# Second-order perturbation theory made rigorous with dressed annihilators: one O–H σ bond and two lone pairs of the singlet [CH]OO with its O2–O3–H5 angle at 105°

The singlet CH₂O₂ (SMILES [CH]OO, with its heavy atoms numbered from the left), with its O2–O3–H5 angle set to 105°. Bond lengths in Å: O3–H5 0.97. We keep 6 electrons in 4 localized RHF/cc-pVDZ orbitals, and freeze the other 18. Filled in the mean field: 1 = σ(O3–H5), 2 = sp(O3), 3 = p(O3). Empty: 4 = σ*(O3–H5).

H = Σ h_pq E_pq + ½ Σ (pq|rs) (E_pq E_rs − δ_qr E_ps), where E_pq = a†_p↑ a_q↑ + a†_p↓ a_q↓. It is defined by these rounded integrals, in units of 10 millihartree, with h_pq = h_qp and (pq|rs) = (qp|rs) = (rs|pq). Any others are zero.
h11 = −435, h22 = −431, h33 = −399, h44 = −277, h12 = −36, h14 = −71
(11|11) = 88, (11|22) = 58, (11|33) = 67, (11|44) = 70, (22|22) = 91, (22|33) = 74, (22|44) = 51, (33|33) = 79, (33|44) = 55, (44|44) = 66
(12|12) = 2, (13|13) = 7, (14|14) = 17, (23|23) = 11, (24|24) = 4, (34|34) = 2
(11|12) = 3, (11|14) = 11, (11|24) = 5, (22|12) = 1, (22|14) = 16, (22|24) = −5, (33|12) = 4, (33|14) = 17, (44|12) = 1, (44|14) = 2, (44|24) = 4
(12|14) = 3, (12|24) = 2, (13|23) = 5, (13|34) = 3, (14|24) = −2, (23|34) = 2

Proved bounds are rounded outwards, and the gaps between them come from the printed numbers. Means, estimates and other approximate numbers below are rounded one at a time, so a list of them can miss its exact total in the last digit, and one that shows as zero may just be small.

The aim is to bound the lowest energy E of 6 electrons from below. The plan, which follows Hastings, is to square operators that annihilate the ground state to first order in the repulsion. Write E12 for E_pq with p = 1 and q = 2, n1 = E11, T12 = E12 + E21, a1 = a_1↑ and |A|² = A†A.

## Normal order about the mean field

The mean-field determinant Φ = |2220⟩ has the energy −1516, which is worked out below. Let i and j run over its filled orbitals and a and b over its empty ones, and count holes and excited electrons by x1 = 2 − n1, x2 = 2 − n2, x3 = 2 − n3 and x4 = n4. Then
H = −1516 + F + V + V† + W,
where V = ½ Σ (ia|jb) E_ai E_bj excites two electrons:
V = 8.5 E41² − 2 E41E42 + 2 E42² + E43²
W is the rest of the repulsion, written with operators X_pq (p ≤ q) that give zero on Φ: the de-excitations E_ia, the T_ij and T_ab, and δn_p, which is n_p less its value in Φ. It is Σ (pq|rs) X_pq† X_rs, with a factor ½ on each term in which neither X is a de-excitation. That leaves a one-electron operator F. It is the Fock operator, measured from Φ,
106 x1 + 89 x2 + 56 x3 + 52 x4 − 29 T12 + T14
less the self-repulsion that W gives to a single hole or excited electron, which is ½ Σ_k (ik|kj) or ½ Σ_c (ac|cb), summed over the orbitals on its own side:
F = 57.5 x1 + 37 x2 + 7.5 x3 + 19 x4 − 24.5 T12 + T14

## A trial state

H is small enough to diagonalize numerically, so we use the ground state and its energy to choose a short trial state, allowing up to seven configurations and 26 determinants in all. For an upper bound, mix these configurations, where |↑↓22⟩ means a†_1↑ a†_2↓ a†_3↑ a†_3↓ a†_4↑ a†_4↓ acting on the vacuum, and so on:
φ1 = |2220⟩
φ2 = |0222⟩
φ3 = |↑↓22⟩ − |↓↑22⟩
φ4 = |2022⟩
φ5 = |↑22↓⟩ − |↓22↑⟩
The determinant |2220⟩ has the energy −2·435 − 2·431 − 2·399 + 88 + 91 + 79 + 4·58 + 4·67 + 4·74 − 2·2 − 2·7 − 2·11 = −1516. By the Slater–Condon rules, the lower triangle of ⟨φi|H + 1516|φj⟩ is
φ1: 0
φ2: 17, 224
φ3: 4, −56, 408
φ4: 4, 2, −52, 243
φ5: 2, −16, 8, −4, 244
Take ψ = 100 φ1 − 8 φ2 − 2 φ3 − 2 φ4 − φ5. Then ⟨ψ|H + 1516|ψ⟩ = −16000 and ⟨ψ|ψ⟩ = 10078, so E ≤ −1516 − 16000/10078 ≤ −1517.58.

For comparison, second-order perturbation theory lowers the energy by Σ (ia|jb)(2 (ia|jb) − (ib|ja))/(ε_a + ε_b − ε_i − ε_j). With the diagonal of the Fock matrix as ε, and one term for each set of orbitals, that is 289/316 + 8/299 + 16/282 + 4/216 ≈ 1.02. It is an estimate, and not a bound in either direction.

## Dropping the rest of the repulsion

W gives zero on Φ, so dropping it costs nothing at first order. But it has to be nonnegative, and the factor ½, or the rounding of the integrals, can spoil that. Here T13² has the coefficient 3.5, |E34|² has 2 and each of their cross terms 3, whose square is more than the product. Add a little of some |X|², and pay for that out of F, using |E_ia|² ≤ x_i + x_a, δn_p² ≤ 2 x_p, and T_pq² ≤ 2 x_p + 2 x_q for two filled or two empty orbitals. Where W has some to spare, it can give to F instead, because an integer q has q² ≥ ±q. We tune these amounts numerically for the best bound, together with the weights of the squares in the next section.

Since the δn add up to zero, δn4 can be eliminated, and an exact Cholesky factorization of the coefficients then shows that
W + 2.3 δn3² + 1.4 δn4² + 1.7 T12² + 1.5|E24|² + 0.6|E34|² − 4.1 δn2² − 1.9(δn1 + δn4)² ≥ 0.
Use (δn1 + δn4)² ≥ −x1 + x4. The terms after W are at most 5.3 x1 + 0.8 x2 + 5.2 x3 + 3 x4, which comes out of F.

## Dressing the annihilators

To first order the ground state is (1 − ½ Σ t_iajb E_ai E_bj) Φ, for some amplitudes t. To that order it is annihilated by a_a + θ_a and by a_i† + θ_i, where
θ_a = Σ t_iajb a_i E_bj (summed over i, j, b) and θ_i = −Σ t_iajb a_a† E_bj (summed over a, j, b).
Square each of these with a weight w_p, and add its partner w_p |θ_p†|², and the same for spin down. The squares contain w_p x_p, which comes out of F. Their cross terms add up to exactly V + V† if
t_iajb = (ia|jb)/(w_i + w_a + w_j + w_b).
What remains is the anticommutator w_p (θ†θ + θθ†), in which the partner has cancelled the terms with six fermion operators. To bound it, expand θ = Σ c_m m, where each m is a different product of three operators that create holes or excited electrons. Each m†m + mm† is at most 1. If m and m′ have no factor in common, m† anticommutes with m′. If they share one or two factors, their cross terms are at most ½ |c c′| or |c c′| times the number of holes and excited electrons in the spin orbitals that they don't share.

The constants add up to the second-order formula with w_a in place of ε_a and −w_i in place of ε_i, so the weights should be as large as F allows. Its coefficients of x, after paying for W, are (52.2, 36.2, 2.3, 16). There are as many holes as excited electrons, so a chemical potential can move any amount from one side to the other. Only the sums w_i + w_a matter, and the tightest limit is about w3 + w4 ≤ 18.3. It can be worth exceeding a limit, but then the leftover one-electron operator goes negative, and that is paid for below. To avoid that, some must also be kept back for the cross terms, and a term b T_pq between two filled or two empty orbitals needs the amounts kept back from them to have a product of about b² or more. We alternate between tuning and adjusting what is kept back for the cross terms, and stop after three adjustments. Tuning the weights numerically, together with the changes to W, gives
w1 = 37, w2 = 8, w3 = 10, w4 = 8
The second-order formula then gives 289/90 + 8/61 + 16/32 + 4/36 ≈ 3.95.
With Σ for the sum over the two spins, and rounding up,
θ1 = −(17/90) a4†E41 + (2/61) a4†E42
37 Σ (θ1†θ1 + θ1θ1†) ≤ 2.72 + 0.23 x1 + 0.23 x2
θ2 = (2/61) a4†E41 − (4/32) a4†E42
8 Σ (θ2†θ2 + θ2θ2†) ≤ 0.27 + 0.04 x1 + 0.04 x2
θ3 = −(2/36) a4†E43
10 Σ (θ3†θ3 + θ3θ3†) ≤ 0.07
θ4 = (17/90) a1E41 − (2/61) a1E42 − (2/61) a2E41 + (4/32) a2E42 + (2/36) a3E43
8 Σ (θ4†θ4 + θ4θ4†) ≤ 0.91 + 0.47 x1 + 0.44 x2 + 0.17 x3

Subtracting all this leaves the one-electron operator
14.46 x1 + 27.49 x2 − 7.87 x3 + 8 x4 − 24.5 T12 + T14
It is zero in Φ. Filling the lowest eigenvectors of its matrix, with their eigenvalues bounded in exact arithmetic, shows that it is never below −0.35. Hence
E ≥ −1516 − 2.72 − 0.27 − 0.07 − 0.91 − 0.35 = −1520.32

The lower bound is at most 2.74 below the upper bound. Evaluating each nonnegative part in ψ shows where that slack lies.

| part | slack |
| --- | --- |
| the squares of the dressed operators | 1.55 |
| their partners | 0.03 |
| the bounds on the anticommutators | 0.03 |
| the dropped W, and the bounds on the terms added to it | 0.64 |
| the leftover one-electron operator | 0.48 |
| rounding of the total and of the rows above | 0.01 |

We also tried keeping parts of |E14|² and |E24|² back from W and dressing them too, but tuning showed that little or nothing is worth keeping, so we stay with the simpler proof. For such a try we roughly estimate each de-excitation's gain, and take up to four, in the order of their orbitals, from those whose estimates are over 8% of the largest.

## Result

So −1520.32 ≤ E ≤ −1517.58 is proved for this Hamiltonian. The window is 2.74 wide (about 27 millihartree), against the 1.58 by which the upper bound lies below the mean-field determinant. Diagonalizing in floating point gives E ≈ −1517.62, which isn't part of the proof.

# The same method for one O–H σ bond and two lone pairs of the singlet [CH]OO with its O2–O3–H5 angle at 180°

The singlet CH₂O₂ (SMILES [CH]OO, with its heavy atoms numbered from the left), with its O2–O3–H5 angle set to 180°. It lies in the xy plane. Bond lengths in Å: O3–H5 0.97. We keep 6 electrons in 4 localized RHF/cc-pVDZ orbitals, and freeze the other 18. Filled in the mean field: 1 = σ(O3–H5), 2 = p(O3), 3 = pz(O3). Empty: 4 = σ*(O3–H5).

H = Σ h_pq E_pq + ½ Σ (pq|rs) (E_pq E_rs − δ_qr E_ps), where E_pq = a†_p↑ a_q↑ + a†_p↓ a_q↓. It is defined by these rounded integrals, in units of 10 millihartree, with h_pq = h_qp and (pq|rs) = (qp|rs) = (rs|pq). Any others are zero.
h11 = −461, h22 = −387, h33 = −386, h44 = −265, h12 = −2, h14 = −57
(11|11) = 76, (11|22) = 71, (11|33) = 71, (11|44) = 60, (22|22) = 76, (22|33) = 69, (22|44) = 53, (33|33) = 76, (33|44) = 53, (44|44) = 66
(12|12) = 13, (13|13) = 13, (14|14) = 10, (23|23) = 4, (24|24) = 3, (34|34) = 3
(11|14) = 13, (22|12) = 1, (22|14) = 13, (33|14) = 13, (44|14) = 3
(12|24) = 4, (13|34) = 4

The aim is to bound the lowest energy E of 6 electrons from below.

## Normal order about the mean field

The mean-field determinant Φ = |2220⟩ has the energy −1456, which is worked out below. Let i and j run over its filled orbitals and a and b over its empty ones, and count holes and excited electrons by x1 = 2 − n1, x2 = 2 − n2, x3 = 2 − n3 and x4 = n4. Then
H = −1456 + F + V + V† + W,
where V = ½ Σ (ia|jb) E_ai E_bj excites two electrons:
V = 5 E41² + 1.5 E42² + 1.5 E43²
W is the rest of the repulsion, written with operators X_pq (p ≤ q) that give zero on Φ: the de-excitations E_ia, the T_ij and T_ab, and δn_p, which is n_p less its value in Φ. That leaves a one-electron operator F. It is the Fock operator, measured from Φ,
127 x1 + 48 x2 + 47 x3 + 51 x4 − T12
less the self-repulsion that W gives to a single hole or excited electron, which is ½ Σ_k (ik|kj) or ½ Σ_c (ac|cb), summed over the orbitals on its own side:
F = 76 x1 + 1.5 x2 + 0.5 x3 + 18 x4 − 0.5 T12

## A trial state

H is small enough to diagonalize numerically, so we use the ground state and its energy to choose a short trial state, allowing up to seven configurations and 26 determinants in all. For an upper bound, mix these configurations, where |2220⟩ means a†_1↑ a†_1↓ a†_2↑ a†_2↓ a†_3↑ a†_3↓ acting on the vacuum, and so on:
φ1 = |2220⟩
φ2 = |0222⟩
φ3 = |2202⟩
The determinant |2220⟩ has the energy −2·461 − 2·387 − 2·386 + 76 + 76 + 76 + 4·71 + 4·71 + 4·69 − 2·13 − 2·13 − 2·4 = −1456. By the Slater–Condon rules, the lower triangle of ⟨φi|H + 1456|φj⟩ is
φ1: 0
φ2: 10, 278
φ3: 3, 13, 132
Take ψ = 50 φ1 − 2 φ2 − φ3. Then ⟨ψ|H + 1456|ψ⟩ = −1004 and ⟨ψ|ψ⟩ = 2505, so E ≤ −1456 − 1004/2505 ≤ −1456.40.

For comparison, second-order perturbation theory lowers the energy by Σ (ia|jb)(2 (ia|jb) − (ib|ja))/(ε_a + ε_b − ε_i − ε_j). With the diagonal of the Fock matrix as ε, and one term for each set of orbitals, that is 100/356 + 9/198 + 9/196 ≈ 0.37.

## Dropping the rest of the repulsion

W gives zero on Φ, so dropping it costs nothing at first order. But it has to be nonnegative, and the factor ½, or the rounding of the integrals, can spoil that. Here W is nonnegative already, but we can still trade terms between it and F. We may add a little of some |X|², and pay for that out of F, using |E_ia|² ≤ x_i + x_a, δn_p² ≤ 2 x_p, and T_pq² ≤ 2 x_p + 2 x_q for two filled or two empty orbitals. Where W has some to spare, it can give to F instead, because an integer q has q² ≥ ±q.

Since the δn add up to zero, δn4 can be eliminated, and an exact Cholesky factorization of the coefficients then shows that
W + 1.1 δn1² − 3.2 δn2² − 3.4 δn3² − 1.9 δn4² − 2.5(δn1 + δn4)² ≥ 0.
Use (δn1 + δn4)² ≥ −x1 + x4. The terms after W are at most 4.7 x1 − 3.2 x2 − 3.4 x3 − 4.4 x4, which comes out of F.

## Dressing the annihilators

The constants add up to the second-order formula with w_a in place of ε_a and −w_i in place of ε_i, so the weights should be as large as F allows. Its coefficients of x, after paying for W, are (71.3, 4.7, 3.9, 22.4). Only the sums w_i + w_a matter, and the tightest limit is about w3 + w4 ≤ 26.3. It can be worth exceeding a limit, but then the leftover one-electron operator goes negative, and that is paid for below. Tuning the weights numerically, together with the changes to W, gives
w1 = 79, w2 = 13, w3 = 13, w4 = 13
The second-order formula then gives 100/184 + 9/52 + 9/52 ≈ 0.89.
With Σ for the sum over the two spins, and rounding up,
θ1 = −(10/184) a4†E41
79 Σ (θ1†θ1 + θ1θ1†) ≤ 0.47
θ2 = −(3/52) a4†E42
13 Σ (θ2†θ2 + θ2θ2†) ≤ 0.09
θ3 = −(3/52) a4†E43
13 Σ (θ3†θ3 + θ3θ3†) ≤ 0.09
θ4 = (10/184) a1E41 + (3/52) a2E42 + (3/52) a3E43
13 Σ (θ4†θ4 + θ4θ4†) ≤ 0.25 + 0.09 x1 + 0.09 x2 + 0.09 x3

Subtracting all this leaves the one-electron operator
−7.79 x1 − 8.39 x2 − 9.19 x3 + 9.4 x4 − 0.5 T12
It is zero in Φ. Filling the lowest eigenvectors of its matrix, with their eigenvalues bounded in exact arithmetic, shows that it is never below 0. Hence
E ≥ −1456 − 0.47 − 0.09 − 0.09 − 0.25 = −1456.9

The lower bound is at most 0.50 below the upper bound.

| part | slack |
| --- | --- |
| the squares of the dressed operators | 0.28 |
| their partners | 0.00 |
| the bounds on the anticommutators | 0.01 |
| the dropped W, and the bounds on the terms added to it | 0.20 |
| the leftover one-electron operator | 0.01 |

We also tried keeping parts of |E14|², |E24|² and |E34|² back from W and dressing them too, but that didn't raise the bound, so we stay with the simpler proof.

## Result

So −1456.90 ≤ E ≤ −1456.40 is proved for this Hamiltonian. The window is 0.50 wide (about 5.0 millihartree), against the 0.4 by which the upper bound lies below the mean-field determinant. Diagonalizing in floating point gives E ≈ −1456.46, which isn't part of the proof.

# The same method for one C–H σ bond and one C–N σ bond of the molecule NCN=COF

The molecule C₂H₅FN₂O (SMILES NCN=COF, with its heavy atoms numbered from the left). Bond lengths in Å: C2–N3 1.45; C2–H9 1.10. We keep 4 electrons in 4 localized RHF/6-31G orbitals, and freeze the other 44. Filled in the mean field: 1 = σ(C2–N3), 2 = σ(C2–H9). Empty: 3 = σ*(C2–N3), 4 = σ*(C2–H9).

H = Σ h_pq E_pq + ½ Σ (pq|rs) (E_pq E_rs − δ_qr E_ps), where E_pq = a†_p↑ a_q↑ + a†_p↓ a_q↓. It is defined by these rounded integrals, in units of 10 millihartree, with h_pq = h_qp and (pq|rs) = (qp|rs) = (rs|pq). Any others are zero.
h11 = −240, h22 = −218, h33 = −141, h44 = −130, h12 = −14, h13 = −10, h14 = −4, h23 = −6, h24 = −17, h34 = −5
(11|11) = 74, (11|22) = 40, (11|33) = 66, (11|44) = 40, (22|22) = 69, (22|33) = 43, (22|44) = 64, (33|33) = 65, (33|44) = 44, (44|44) = 63
(12|12) = 1, (13|13) = 17, (14|14) = 2, (23|23) = 2, (24|24) = 16, (34|34) = 3
(11|12) = 2, (11|13) = −6, (11|14) = −1, (11|23) = 4, (11|24) = 9, (11|34) = 2, (22|12) = 1, (22|13) = 9, (22|14) = 3, (22|34) = 1, (33|12) = 1, (33|13) = −1, (33|14) = −1, (33|23) = 2, (33|24) = 11, (44|12) = 1, (44|13) = 9, (44|14) = 2
(12|13) = 1, (12|14) = 1, (12|23) = 2, (12|24) = 1, (12|34) = 1, (13|14) = 1, (13|24) = 4, (13|34) = −1, (14|23) = 1, (14|24) = −1, (14|34) = 2, (23|24) = 1, (23|34) = 2, (24|34) = −1

The aim is to bound the lowest energy E of 4 electrons from below.

## Normal order about the mean field

The mean-field determinant Φ = |2200⟩ has the energy −615, which is worked out below. Let i and j run over its filled orbitals and a and b over its empty ones, and count holes and excited electrons by x1 = 2 − n1, x2 = 2 − n2, x3 = n3 and x4 = n4. Then
H = −615 + F + V + V† + W,
where V = ½ Σ (ia|jb) E_ai E_bj excites two electrons:
V = 8.5 E31² + E31E41 + 4 E31E42 + E41² + E41E32 − E41E42 + E32² + E32E42 + 8 E42²
W is the rest of the repulsion, written with operators X_pq (p ≤ q) that give zero on Φ: the de-excitations E_ia, the T_ij and T_ab, and δn_p, which is n_p less its value in Φ. That leaves a one-electron operator F. It is the Fock operator, measured from Φ,
87 x1 + 70 x2 + 58 x3 + 60 x4 − 11 T12 + T23 − T34
less the self-repulsion that W gives to a single hole or excited electron, which is ½ Σ_k (ik|kj) or ½ Σ_c (ac|cb), summed over the orbitals on its own side:
F = 49.5 x1 + 35 x2 + 24 x3 + 27 x4 − 9.5 T12 + T23 − T34

## A trial state

H is small enough to diagonalize numerically, so we use the ground state and its energy to choose a short trial state, allowing up to seven configurations and 26 determinants in all. For an upper bound, mix these configurations, where |2↑↓0⟩ means a†_1↑ a†_1↓ a†_2↑ a†_3↓ acting on the vacuum, and so on:
φ1 = |2200⟩
φ2 = |2002⟩
φ3 = |0220⟩
φ4 = |↑↑↓↓⟩ + |↑↓↑↓⟩ − 2|↑↓↓↑⟩ − 2|↓↑↑↓⟩ + |↓↑↓↑⟩ + |↓↓↑↑⟩
φ5 = |2↑↓0⟩ − |2↓↑0⟩
φ6 = |↑↓02⟩ − |↓↑02⟩
φ7 = |0022⟩
The determinant |2200⟩ has the energy −2·240 − 2·218 + 74 + 69 + 4·40 − 2·1 = −615. By the Slater–Condon rules, the lower triangle of ⟨φi|H + 615|φj⟩ is
φ1: 0
φ2: 16, 168
φ3: 17, 0, 199
φ4: −24, −18, −18, 2370
φ5: 2, −2, −2, 12, 178
φ6: 2, −18, 0, −18, −4, 382
φ7: 0, 17, 16, −24, 0, 0, 371
Take ψ = 200 φ1 − 19 φ2 − 17 φ3 + 2 φ4 − 3 φ5 − 2 φ6 + 2 φ7. Then ⟨ψ|H + 615|ψ⟩ = −129975 and ⟨ψ|ψ⟩ = 40728, so E ≤ −615 − 129975/40728 ≤ −618.19.

For comparison, second-order perturbation theory lowers the energy by Σ (ia|jb)(2 (ia|jb) − (ib|ja))/(ε_a + ε_b − ε_i − ε_j). With the diagonal of the Fock matrix as ε, and one term for each set of orbitals, that is 289/290 + 2/292 + 52/275 + 4/294 + 2/277 + 4/256 + 2/258 + 256/260 ≈ 2.22.

## Dropping the rest of the repulsion

W gives zero on Φ, so dropping it costs nothing at first order. But it has to be nonnegative, and the factor ½, or the rounding of the integrals, can spoil that. Here T12² has the coefficient 0.5, |E23|² has 2 and each of their cross terms 2, whose square is more than the product. Add a little of some |X|², and pay for that out of F, using |E_ia|² ≤ x_i + x_a, δn_p² ≤ 2 x_p, and T_pq² ≤ 2 x_p + 2 x_q for two filled or two empty orbitals. Where W has some to spare, it can give to F instead, because an integer q has q² ≥ ±q.

Since the δn add up to zero, δn4 can be eliminated, and an exact Cholesky factorization of the coefficients then shows that
W + 1.1 T12² + 1.7|E14|² + 2.8|E23|² + 0.8 T34² − 0.5 δn1² − 0.9 δn2² ≥ 0.
The terms after W are at most 3.4 x1 + 4.1 x2 + 4.4 x3 + 3.3 x4, which comes out of F.

## Dressing the annihilators

The constants add up to the second-order formula with w_a in place of ε_a and −w_i in place of ε_i, so the weights should be as large as F allows. Its coefficients of x, after paying for W, are (46.1, 30.9, 19.6, 23.7). Only the sums w_i + w_a matter, and the tightest limit is about w2 + w3 ≤ 50.5. It can be worth exceeding a limit, but then the leftover one-electron operator goes negative, and that is paid for below. Tuning the weights numerically, together with the changes to W, gives
w1 = 32, w2 = 16, w3 = 16, w4 = 24
The second-order formula then gives 289/96 + 2/104 + 52/88 + 4/112 + 2/96 + 4/64 + 2/72 + 256/80 ≈ 6.97.
With Σ for the sum over the two spins, and rounding up,
θ1 = −(17/96) a3†E31 − (1/104) a3†E41 − (4/88) a3†E42 − (1/104) a4†E31 − (2/112) a4†E41 − (1/88) a4†E32 + (1/96) a4†E42
32 Σ (θ1†θ1 + θ1θ1†) ≤ 2.27 + 0.33 x1 + 0.4 x2 + 0.58 x3 + 0.62 x4
θ2 = −(1/88) a3†E41 − (2/64) a3†E32 − (1/72) a3†E42 − (4/88) a4†E31 + (1/96) a4†E41 − (1/72) a4†E32 − (16/80) a4†E42
16 Σ (θ2†θ2 + θ2θ2†) ≤ 1.44 + 0.27 x1 + 0.23 x2 + 0.43 x3 + 0.42 x4
θ3 = (17/96) a1E31 + (1/104) a1E41 + (4/88) a1E42 + (1/88) a2E41 + (2/64) a2E32 + (1/72) a2E42
16 Σ (θ3†θ3 + θ3θ3†) ≤ 1.16 + 0.29 x1 + 0.31 x2 + 0.19 x3 + 0.23 x4
θ4 = (1/104) a1E31 + (2/112) a1E41 + (1/88) a1E32 − (1/96) a1E42 + (4/88) a2E31 − (1/96) a2E41 + (1/72) a2E32 + (16/80) a2E42
24 Σ (θ4†θ4 + θ4θ4†) ≤ 2.13 + 0.55 x1 + 0.52 x2 + 0.41 x3 + 0.34 x4

Subtracting all this leaves the one-electron operator
12.66 x1 + 13.44 x2 + 1.99 x3 − 1.91 x4 − 9.5 T12 + T23 − T34
It is zero in Φ. Filling the lowest eigenvectors of its matrix, with their eigenvalues bounded in exact arithmetic, shows that it is never below −0.24. Hence
E ≥ −615 − 2.27 − 1.44 − 1.16 − 2.13 − 0.24 = −622.24

The lower bound is at most 4.05 below the upper bound.

| part | slack |
| --- | --- |
| the squares of the dressed operators | 2.05 |
| their partners | 0.06 |
| the bounds on the anticommutators | 0.15 |
| the dropped W, and the bounds on the terms added to it | 1.19 |
| the leftover one-electron operator | 0.61 |
| rounding of the total and of the rows above | −0.01 |

We also tried keeping parts of |E13|² and |E24|² back from W and dressing them too, but that raised the bound by only about 0.11, so we stay with the simpler proof.

## Result

So −622.24 ≤ E ≤ −618.19 is proved for this Hamiltonian. The window is 4.05 wide (about 41 millihartree), against the 3.19 by which the upper bound lies below the mean-field determinant. Diagonalizing in floating point gives E ≈ −618.25, which isn't part of the proof.

# The same method for two C–N σ bonds and one lone pair of the molecule CN(C)[SiH3]

The molecule C₂H₉NSi (SMILES CN(C)[SiH3], with its heavy atoms numbered from the left). Bond lengths in Å: C1–N, N–C3 1.44. We keep 6 electrons in 5 localized RHF/6-31G* orbitals, and freeze the other 36. Filled in the mean field: 1 = σ(C1–N), 2 = σ(N–C3), 3 = p(N). Empty: 4 = σ*(C1–N), 5 = σ*(N–C3). Only the repulsion integrals that round to at least 10 millihartree in size are kept, and the mean field of the others is included in h.

H = Σ h_pq E_pq + ½ Σ (pq|rs) (E_pq E_rs − δ_qr E_ps), where E_pq = a†_p↑ a_q↑ + a†_p↓ a_q↓. It is defined by these rounded integrals, in millihartree, with h_pq = h_qp and (pq|rs) = (qp|rs) = (rs|pq). Any others are zero.
h11 = −3506, h22 = −3506, h33 = −3071, h44 = −2385, h55 = −2385, h12 = −215, h13 = 71, h14 = 513, h15 = −47, h23 = 71, h24 = 47, h25 = −513, h34 = −7, h35 = 7, h45 = −1
(11|11) = 755, (11|22) = 470, (11|33) = 525, (11|44) = 674, (11|55) = 450, (22|22) = 755, (22|33) = 525, (22|44) = 450, (22|55) = 674, (33|33) = 626, (33|44) = 494, (33|55) = 494, (44|44) = 664, (44|55) = 432, (55|55) = 664
(12|12) = 22, (13|13) = 41, (14|14) = 166, (15|15) = 20, (23|23) = 41, (24|24) = 20, (25|25) = 166, (34|34) = 24, (35|35) = 24, (45|45) = 20
(11|12) = 26, (11|14) = −56, (11|24) = −30, (11|25) = 119, (11|34) = 14, (11|35) = 10, (22|12) = 26, (22|14) = −119, (22|15) = 30, (22|25) = 56, (22|34) = −10, (22|35) = −14, (33|12) = 13, (33|13) = −23, (33|14) = −131, (33|23) = −23, (33|25) = 131, (33|45) = 16, (44|12) = 17, (44|14) = −25, (44|24) = −23, (44|25) = 118, (44|34) = 11, (55|12) = 17, (55|14) = −118, (55|15) = 23, (55|25) = 25, (55|35) = −11
(12|14) = −13, (12|15) = 17, (12|24) = −17, (12|25) = 13, (12|45) = −16, (13|23) = 16, (13|34) = −25, (14|25) = −58, (15|24) = −14, (15|45) = −18, (23|35) = 25, (24|45) = 18

The aim is to bound the lowest energy E of 6 electrons from below.

## Normal order about the mean field

The mean-field determinant Φ = |22200⟩ has the energy −12158, which is worked out below. Let i and j run over its filled orbitals and a and b over its empty ones, and count holes and excited electrons by x1 = 2 − n1, x2 = 2 − n2, x3 = 2 − n3, x4 = n4 and x5 = n5. Then
H = −12158 + F + V + V† + W,
where V = ½ Σ (ia|jb) E_ai E_bj excites two electrons:
V = 83 E41² − 58 E41E52 + 10 E51² − 14 E51E42 + 10 E42² + 83 E52² + 12 E43² + 12 E53²
W is the rest of the repulsion, written with operators X_pq (p ≤ q) that give zero on Φ: the de-excitations E_ia, the T_ij and T_ab, and δn_p, which is n_p less its value in Φ. That leaves a one-electron operator F. It is the Fock operator, measured from Φ,
824 x1 + 824 x2 + 427 x3 + 641 x4 + 641 x5 − 153 T12 + 48 T13 − T14 + 48 T23 + T25 + T34 − T35 + 31 T45
less the self-repulsion that W gives to a single hole or excited electron, which is ½ Σ_k (ik|kj) or ½ Σ_c (ac|cb), summed over the orbitals on its own side:
F = 415 x1 + 415 x2 + 73 x3 + 299 x4 + 299 x5 − 119 T12 + 36.5 T13 − T14 + 36.5 T23 + T25 + T34 − T35 + 31 T45

## A trial state

H is small enough to diagonalize numerically, so we use the ground state and its energy to choose a short trial state, allowing up to seven configurations and 26 determinants in all. For an upper bound, mix these configurations, where |↑↓2↑↓⟩ means a†_1↑ a†_2↓ a†_3↑ a†_3↓ a†_4↑ a†_5↓ acting on the vacuum, and so on:
φ1 = |22200⟩
φ2 = |20202⟩ + |02220⟩
φ3 = |↑↑2↓↓⟩ + |↑↓2↑↓⟩ − 2|↑↓2↓↑⟩ − 2|↓↑2↑↓⟩ + |↓↑2↓↑⟩ + |↓↓2↑↑⟩
φ4 = |22020⟩ + |22002⟩
φ5 = |00222⟩
φ6 = |20220⟩ + |02202⟩
The determinant |22200⟩ has the energy −2·3506 − 2·3506 − 2·3071 + 755 + 755 + 626 + 4·470 + 4·525 + 4·525 − 2·22 − 2·41 − 2·41 = −12158. By the Slater–Condon rules, the lower triangle of ⟨φi|H + 12158|φj⟩ is
φ1: 0
φ2: 332, 3970
φ3: 348, 504, 25236
φ4: 48, 82, 0, 3036
φ5: 0, 332, 348, 0, 3974
φ6: 40, 84, −192, 82, 40, 5178
Take ψ = 500 φ1 − 41 φ2 − 6 φ3 − 7 φ4 + 4 φ5 − 3 φ6. Then ⟨ψ|H + 12158|ψ⟩ = −8129312 and ⟨ψ|ψ⟩ = 253926, so E ≤ −12158 − 8129312/253926 ≤ −12190.0.

For comparison, second-order perturbation theory lowers the energy by Σ (ia|jb)(2 (ia|jb) − (ib|ja))/(ε_a + ε_b − ε_i − ε_j). With the diagonal of the Fock matrix as ε, and one term for each set of orbitals, that is 27556/2930 + 10992/2930 + 400/2930 + 400/2930 + 27556/2930 + 576/2136 + 576/2136 ≈ 23.4.

## Dropping the rest of the repulsion

W gives zero on Φ, so dropping it costs nothing at first order. But it has to be nonnegative, and the factor ½, or the rounding of the integrals, can spoil that. Here |E15|² has the coefficient 20, T45² has 10 and each of their cross terms −18, whose square is more than the product. Add a little of some |X|², and pay for that out of F, using |E_ia|² ≤ x_i + x_a, δn_p² ≤ 2 x_p, and T_pq² ≤ 2 x_p + 2 x_q for two filled or two empty orbitals. Where W has some to spare, it can give to F instead, because an integer q has q² ≥ ±q.

Since the δn add up to zero, δn5 can be eliminated, and an exact Cholesky factorization of the coefficients then shows that
W + 7 T12² + 6 T13² + 17|E15|² + 6 T23² + 17|E24|² + 20|E34|² + 20|E35|² + 8 T45² − 6 δn1² − 6 δn2² − 25 δn3² ≥ 0.
The terms after W are at most 37 x1 + 37 x2 + 39 x3 + 53 x4 + 53 x5, which comes out of F.

## Dressing the annihilators

The constants add up to the second-order formula with w_a in place of ε_a and −w_i in place of ε_i, so the weights should be as large as F allows. Its coefficients of x, after paying for W, are (378, 378, 34, 246, 246). Only the sums w_i + w_a matter, and the tightest limit is about w3 + w4 ≤ 280. It can be worth exceeding a limit, but then the leftover one-electron operator goes negative, and that is paid for below. Tuning the weights numerically, together with the changes to W, gives
w1 = 337, w2 = 337, w3 = 101, w4 = 101, w5 = 101
The second-order formula then gives 27556/876 + 10992/876 + 400/876 + 400/876 + 27556/876 + 576/404 + 576/404 ≈ 79.2.
With Σ for the sum over the two spins, and rounding up,
θ1 = −(166/876) a4†E41 + (58/876) a4†E52 − (20/876) a5†E51 + (14/876) a5†E42
337 Σ (θ1†θ1 + θ1θ1†) ≤ 29.4 + 4.8 x1 + 6.2 x2 + 6.9 x4 + 7.7 x5
θ2 = (14/876) a4†E51 − (20/876) a4†E42 + (58/876) a5†E41 − (166/876) a5†E52
337 Σ (θ2†θ2 + θ2θ2†) ≤ 29.4 + 6.2 x1 + 4.8 x2 + 7.7 x4 + 6.9 x5
θ3 = −(24/404) a4†E43 − (24/404) a5†E53
101 Σ (θ3†θ3 + θ3θ3†) ≤ 1.5 + 0.4 x4 + 0.4 x5
θ4 = (166/876) a1E41 − (58/876) a1E52 − (14/876) a2E51 + (20/876) a2E42 + (24/404) a3E43
101 Σ (θ4†θ4 + θ4θ4†) ≤ 9.6 + 3.2 x1 + 2.5 x2 + 1.3 x3 + 1.5 x4 + 1.9 x5
θ5 = (20/876) a1E51 − (14/876) a1E42 − (58/876) a2E41 + (166/876) a2E52 + (24/404) a3E53
101 Σ (θ5†θ5 + θ5θ5†) ≤ 9.6 + 2.5 x1 + 3.2 x2 + 1.3 x3 + 1.9 x4 + 1.5 x5

Subtracting all this leaves the one-electron operator
24.3 x1 + 24.3 x2 − 69.6 x3 + 126.6 x4 + 126.6 x5 − 119 T12 + 36.5 T13 − T14 + 36.5 T23 + T25 + T34 − T35 + 31 T45
It is zero in Φ. Filling the lowest eigenvectors of its matrix, with their eigenvalues bounded in exact arithmetic, shows that it is never below −0.3. Hence
E ≥ −12158 − 29.4 − 29.4 − 1.5 − 9.6 − 9.6 − 0.3 = −12237.8

The lower bound is at most 47.8 below the upper bound.

| part | slack |
| --- | --- |
| the squares of the dressed operators | 27.9 |
| their partners | 0.6 |
| the bounds on the anticommutators | 1.4 |
| the dropped W, and the bounds on the terms added to it | 13.0 |
| the leftover one-electron operator | 4.9 |

We also tried keeping parts of |E14|² and |E25|² back from W and dressing them too, but that raised the bound by only about 0.1, so we stay with the simpler proof.

## Result

So −12237.8 ≤ E ≤ −12190.0 is proved for this Hamiltonian. The window is 47.8 millihartree wide, against the 32 by which the upper bound lies below the mean-field determinant. Diagonalizing in floating point gives E ≈ −12190.5, which isn't part of the proof.